A band-filling lower bound for the Kondo lattice model on the simple cubic lattice at n = 3/5

Spin-½ electrons move on an infinite three-dimensional lattice. Each site i also has a localized spin ½, labelled i′. The bond vectors, in the lattice basis, are (1,0,0), (0,1,0), (0,0,1). Each site has six bonds.

  H = −Σ_bonds t T_ij + Σ_sites J_K S_i·S_i′,

with T_ij = Σ_σ (c†_iσ c_jσ + h.c.), n_i = n_i↑ + n_i↓ and S_i the spin at i. Here t = 1 and J_K = 1.5. There are n = 3/5 electrons per site, and e is the ground-state energy per site. How well does Pauli's principle for composite fermions bound e?

Bounds are rounded outwards (lower ones down, upper ones up). Gaps and percentages come from the printed numbers.

All sites are equivalent, so a ground state averaged over lattice symmetries and spin rotations has ⟨n_iσ⟩ = 3/10. Let F_i = (S_i′·σ)c_i, with σ the Pauli matrices, and y = S_i·S_i′. Summed over spin, c†F = 2y and F†F = (3/4)n_i − 2y. The mean anticommutators are 1 for c and 3/4 − 2⟨y⟩ for F, with no cross term, and ⟨y⟩ ≥ −9/20 makes the latter at most 33/20. For any μ and λ, H − (μ − 3λ/4)N is a quadratic form in (c, F), and each level ε of the hopping matrix gives it the block [[ε − μ, 0.375 + λ/2], [0.375 + λ/2, λ]]. Since 0 ≤ A†A ≤ {A, A†} for any sum A of these operators, the matching block of occupations lies between 0 and diag(1, 33/20). Its least energy f is the sum of the negative eigenvalues of that diagonal matrix times the form's block. They solve E² − τE + D = 0, with τ the product's trace and D its determinant. With both spins,
  e ≥ 0.6μ − 0.45λ + 2 avg f(ε),
where avg is the mean over the levels.

The band is ε = −2 cos k₁ − 2 cos k₂ − 2 cos k₃. Let w sum the products of t over the walks of j steps from the origin to each site. By j:
    1: 1 on (−1,0,0), (0,−1,0), (0,0,−1), (0,0,1), (0,1,0), (1,0,0). Σw² = 6.
    2: 6 on (0,0,0); 2 on (−1,−1,0), (−1,0,−1), (−1,0,1), (−1,1,0), (0,−1,−1), (0,−1,1), (0,1,−1), (0,1,1), (1,−1,0), (1,0,−1), (1,0,1), (1,1,0); 1 on (−2,0,0), (0,−2,0), (0,0,−2), (0,0,2), (0,2,0), (2,0,0). Σw² = 90.
    3: 15 on 6 sites; 6 on 8 sites; 3 on 24 sites; 1 on 6 sites. Σw² = 1860.
    4: 90 on (0,0,0); 48 on 12 sites; 28 on 6 sites; 12 on 24 sites; 6 on 12 sites; 4 on 24 sites; 1 on 6 sites. Σw² = 44730.
    5: 310 on 6 sites; 180 on 8 sites; 110 on 24 sites; 45 on 6 sites; 30 on 24 sites; 20 on 24 sites; 10 on 24 sites; 5 on 24 sites; 1 on 6 sites. Σw² = 1172556.
    6: 1860 on (0,0,0); 1200 on 12 sites; 795 on 6 sites; 480 on 24 sites; 300 on 12 sites; 210 on 24 sites; 90 on 8 sites; 66 on 6 sites; 60 on 48 sites; 30 on 24 sites; 20 on 12 sites; 15 on 24 sites; 6 on 24 sites; 1 on 6 sites. Σw² = 32496156.
The moment M_j = avg ε^j is (−1)^j w at the start, and M_2j = Σw². So M_2 = 6, M_4 = 90, M_6 = 1860 and M_8 = 44730, and odd ones vanish.

A site's |t| add up to 6, so x = ε/6 lies in [−1, 1], and any polynomial p(x) ≤ f there gives a bound. It suffices that p ≤ 0, p ≤ τ and p² − τp + D ≥ 0, which exact root isolation confirms. The mean of x^j is M_j/6^j, shown rounded where it is long.
  μ = −1.2, λ = 0.1: τ = ε + 1.365, D = 0.165ε − 3201/32000, p = −3.273x² + 1.806x − 0.25, and −0.765 + 2(−0.25 − 3.273 × 1/6) gives e ≥ −2.3560.
  μ = −2, λ = 0.1: τ = ε + 2.165, D = 0.165ε + 1023/32000, p = −0.989x⁴ + 2.49x³ − 2.022x² + 0.575x − 0.055, and −1.245 + 2(−0.055 − 2.022 × 1/6 − 0.989 × 5/72) gives e ≥ −2.1664.
  μ = −1.8, λ = 0.1: τ = ε + 1.965, D = 0.165ε − 33/32000, p = 0.971x⁶ − 2.668x⁵ − 0.522x⁴ + 4.219x³ − 2.653x² + 0.485x − 0.028, and −1.125 + 2(−0.028 − 2.653 × 1/6 − 0.522 × 5/72 + 0.971 × 0.039866) gives e ≥ −2.0605.
For the last, with each entry rounded from its exact value:
ε | τ | D | roots | f | p
−6 | −4.035 | −0.991 | −4.267, 0.232 | −4.267 | −4.268
−4.5 | −2.535 | −0.744 | −2.800, 0.265 | −2.800 | −3.023
−3 | −1.035 | −0.496 | −1.391, 0.356 | −1.391 | −1.395
−1.5 | 0.465 | −0.249 | −0.318, 0.783 | −0.318 | −0.380
0 | 1.965 | −0.001 | −0.001, 1.966 | −0.001 | −0.028
1.5 | 3.465 | 0.246 | 0.073, 3.392 | 0 | −0.011
3 | 4.965 | 0.494 | 0.102, 4.863 | 0 | −0.022
4.5 | 6.465 | 0.741 | 0.117, 6.348 | 0 | −0.002
6 | 7.965 | 0.989 | 0.126, 7.839 | 0 | −0.196

Upper bounds come from trial states. Uncorrelated sites, filled at random so as to minimize just the on-site terms, have energy −0.675. A Fermi sea among frozen local spins (a net spin of 0.04 per site) gives e ≤ −1.7461. Separate rods holding 1/2 of the bonds, in matrix-product states of bond dimension 50, give e ≤ −1.4103. A gap is the distance from a lower bound to −1.7461, relative to the energy −0.675 + 1.7461 = 1.0711 gained over the uncorrelated sites.

Higher degrees use longer walks:
highest degree allowed | μ | λ | lower bound | gap | seconds
2 | −1.2 | 0.1 | −2.3560 | 57% | 0.2
4 | −2 | 0.1 | −2.1664 | 39% | 0.2
6 | −1.8 | 0.1 | −2.0605 | 29% | 0.2
8 | −1.63 | 0.09 | −1.9978 | 23% | 0.2
12 | −1.57 | 0.1 | −1.9859 | 22% | 0.3
16 | −1.55 | 0.06 | −1.9813 | 22% | 0.6
24 | −1.57 | 0.07 | −1.9777 | 22% | 0.7

Bounding the two parts of H separately gives −1.7434 for the free band (at degree 24) and −0.675 for the on-site term, or −2.4184 together, a gap of 63%. The table's last row closes 66% of that. With λ = 0, which leaves out the identity for F†F, degree 24 gives −2.0300 in place of −1.9777.

Anderson's bound instead spreads one cell of H − μN over equivalent terms of an operator h on the sites 000 001 010 011, numbered from 1, and takes its lowest level over all particle numbers. Sites are named by position, so 100 is the site at (1,0,0). The best weights, at μ = −0.82, round to
  h = −3(T_12 + T_13 + T_24 + T_34)/4 + 1.5(S_1·S_1′ + S_2·S_2′ + S_3·S_3′ + S_4·S_4′)/4 + 0.82(n_1 + n_2 + n_3 + n_4)/4.
With 0, 1, 2, … electrons the lowest levels are about 0.00, −1.45, −2.633, −2.633, −2.606, −2.22, −1.81, −0.22, 1.64. The proved minimum gives e ≥ −2.6335 − 0.82 × 0.6 = −3.1255. A separate certificate, not shown, has less rounded coefficients, and its own minimum over all particle numbers gives −3.1249.
Below, J_K varies, and new upper bounds are from mean-field states or uncorrelated sites.
J_K | separate parts | degree 24 | cluster | upper bound
0.375 | −1.9122 | −1.7610 | −3.0216 | −1.7242
0.75 | −2.0809 | −1.8105 | −3.0492 | −1.7281
1.5 | −2.4184 | −1.9777 | −3.1249 | −1.7461
3 | −3.0934 | −2.4509 | −3.3768 | −1.8282
6 | −4.4434 | −3.6263 | −4.2707 | −2.7000
The cluster never beats the degree-24 bound here.

Result: −1.9777 ≤ e ≤ −1.7461, a gap of 22%. The lower bound comes from band filling at degree 24, by a separate certificate that is not shown.